Weighted clusters for the spin-1/2 Heisenberg model in a field on a partly triangle-decorated Union Jack lattice, J = (1, 1, 1, 1), h = 0.6

Spins 1/2 sit on the infinite Union Jack lattice with an extra site joined to both ends of each bond of one kind. Its 2D cell has six sites (A, B, C1 to C4), and A(1,0) is A shifted by (1,0) cells. Each cell's 14 bonds form four symmetry classes:
class 1, J₁ = 1: A–A(1,0), A–A(0,1) (original bonds, making a connected net)
class 2, J₂ = 1: A–B, A–B(1,0), A–B(0,−1), A–B(1,−1) (original bonds, making a connected net)
class 3, J₃ = 1: A–C1, A–C2, A–C3, A–C4(1,−1) (making four-arm stars)
class 4, J₄ = 1: B–C1, B–C2(0,1), B–C3(−1,0), B–C4 (making four-arm stars)
H = Σ J Sᵢ·Sⱼ − h Σ Sᶻᵢ counts each bond once, with h = 0.6 and ħ = 1. Bound the ground-state energy per site, e.

Bounds are rounded outwards (lower ones down, upper ones up), and the levels in the term-by-term sum down. Gaps and percentages come from the printed numbers.

Let c₁, c₂, c₃, c₄ be the means of ⟨S·S⟩ over each class and m(A), m(B), m(C) those of ⟨Sᶻ⟩ over each letter's sites. Then e = (1/3)c₁ + (2/3)c₂ + (2/3)c₃ + (2/3)c₄ − 0.1 m(A) − 0.1 m(B) − 0.4 m(C). Let each bond take the field 0.05 |J| from an A site, 0.075 |J| from a B site and 0.3 |J| from a C site. One bond splits by its total Sᶻ, with levels −0.75, 0.25, 0.2, 0.3 in class 1; −0.25 ± √(0.5² + 0.0125²), 0.1875, 0.3125 in class 2; −0.25 ± √0.265625, 0.075, 0.425 in class 3; −0.7625, 0.2625, 0.0625, 0.4375 in class 4. Term by term, e ≥ −(1/3) × 0.75 − (2/3) × 0.7502 − (2/3) × 0.7654 − (2/3) × 0.7625 > −1.7688.

Any state bounds e from above. These repeat a unit along the given cell vectors, perhaps with commuting or disjoint gates on top, so that interval arithmetic can evaluate them on the infinite lattice.
optimized unit | repeated by | e ≤
twelve unentangled spins | (1,1) (1,−1) | −0.4414
twelve spins with 28 commuting gates exp(−iθSᶻSᶻ), one a bond, in local axes | (1,1) (1,−1) | −0.5437
one 12-site cluster | (1,1) (1,−1) | −0.5254
one 16-site, one 5-site and three 1-site clusters joined by four 4-site gates | (2,0) (0,2) | −0.5466

For Anderson's cluster bound, spread one cell's total couplings, 2 for c₁, 4 for c₂, 4 for c₃, 4 for c₄, −0.6 for m(A), −0.6 for m(B) and −2.4 for m(C), over the matching terms in a cluster, to make an operator W. Averaged over its symmetry copies, ⟨W⟩ = 6e in the ground state, so e ≥ λ/6 for its lowest eigenvalue λ. The weights can be tuned, and other terms added with weights that cancel over equivalent places, since neither changes that average. These are five of 38 clusters tried with tuned weights, each the best trade-off of bound and simplicity in its size range, except IV, picked as a weaker contrast:
I, B with six of its eight neighbours: B, C1, A, A(−1,0), A(0,1), C2(0,1), C3(−1,0)
II, B with its eight neighbours: B, A, A(−1,0), A(0,1), A(−1,1), C1, C4, C2(0,1), C3(−1,0)
III, a triangle with nine of its 21 neighbours: A, B, A(0,1), B(1,0), A(−1,0), A(−1,1), C1, C2(0,1), C3, C4(1,0), C4, C3(−1,0)
IV, a class-1 bond with ten of its 20 neighbours: A, A(1,0), B(1,0), B(1,−1), A(0,1), A(0,−1), A(1,1), A(1,−1), C3, C1(1,0), C2(1,0), C4(1,−1)
V, a triangle with eleven of its 21 neighbours: A, B, A(0,1), B(1,0), A(−1,0), A(−1,1), A(1,0), A(1,1), C1, C2(0,1), C3, C4(1,0), C4, C3(−1,0)

The table has certified lower bounds on e, with the number of free weights in brackets. The gap is from a row's best bound to the best trial state's energy, relative to that energy's magnitude, 0.5466.
cluster | sites | bonds by class | equal weights | tuned weights | added pair terms | added three-site terms | gap | seconds
I | 7 | 2+3+3+3 | −0.6813 | −0.6678 (5) | −0.6656 (13) | −0.6621 (31) | 21% | 0.6
II | 9 | 4+4+4+4 | −0.6332 | none free | none free | none free | 16% | 0.3
III | 12 | 4+6+6+6 | −0.6389 | −0.6194 (12) | −0.6168 (46) | −0.6133 (214)* | 12% | 47
IV | 12 | 7+8+4+4 | −0.7500 | −0.6473 (4) | −0.6467 (12) | −0.6405 (38) | 17% | 5
V | 14 | 7+8+6+6 | −0.6641 | −0.6057 (16) | −0.6027 (68) | not run | 10% | 33
A * marks a search that stopped early. On V, tuned weights close 50% of the gap from −0.6641 and added pair terms 2.6%. The 9 sites of II beat the 12 of IV by 0.0073.

Number the sites of II from 1 to 9. Equal weights put 0.5 for c₁ on 2–3, 2–4, 3–5, 4–5; 1 for c₂ on 1–2, 1–3, 1–4, 1–5; 1 for c₃ on 2–6, 3–9, 4–8, 5–7; 1 for c₄ on 1–6, 1–7, 1–8, 1–9; −0.15 for m(A) on 2, 3, 4, 5; −0.6 for m(B) on 1; −0.6 for m(C) on 6, 7, 8, 9. For total Sᶻ = −1/2, 1/2, 3/2, 5/2, 7/2, W's lowest levels are −3.2518, −3.7557, −3.7991, −3.2336, −2.2284, and no other sector goes below the least of them. Interval Cholesky factorization proves W ≥ −3.7992, so e ≥ −0.6332.

The best lower bound is the table's entry for V with added pair terms, whose certificate isn't printed. So −0.6027 ≤ e ≤ −0.5466, which is 0.1052 to 0.1613 below the unentangled state's −0.4414.
uncertified mean | optimum of cluster V | best trial state | difference × coefficient in e
c₁ | −0.3174 | −0.2600 | 0.0191
c₂ | −0.0378 | −0.0179 | 0.0133
c₃ | −0.1997 | −0.1286 | 0.0474
c₄ | −0.3199 | −0.3445 | −0.0164
m(A) | 0.0070 | 0.0089 | −0.0002
m(B) | −0.2661 | −0.3021 | 0.0036
m(C) | 0.3780 | 0.4050 | −0.0108
The last column adds up to 0.0560, which differs from cluster V's gap of 0.0561 owing to rounding.

Retuning cluster III, without added terms, at other values of h gives these bounds, beside some of its uncertified means:
h | e ≥ | m(A) | m(B) | m(C)
0 | −0.5217 | 0.00 | 0.00 | 0.00
0.2 | −0.5453 | −0.02 | −0.20 | 0.26
0.4 | −0.5769 | −0.01 | −0.24 | 0.34
0.8 | −0.6653 | 0.05 | −0.30 | 0.42
1 | −0.7127 | 0.04 | −0.29 | 0.42
1.4 | −0.8084 | 0.04 | −0.29 | 0.42
Used as a trial state at another h, the original ground state has energy e + (−(1/6)m(A) − (1/6)m(B) − (2/3)m(C))(h − 0.6), which can't be below that row's bound. Since e ≤ −0.5466, h = 1.4 gives (1/6)m(A) + (1/6)m(B) + (2/3)m(C) ≤ (−0.8084 + 0.5466)/(−0.8) ≤ 0.328 and h = 0 gives (1/6)m(A) + (1/6)m(B) + (2/3)m(C) ≥ (−0.5217 + 0.5466)/0.6 ≥ 0.041.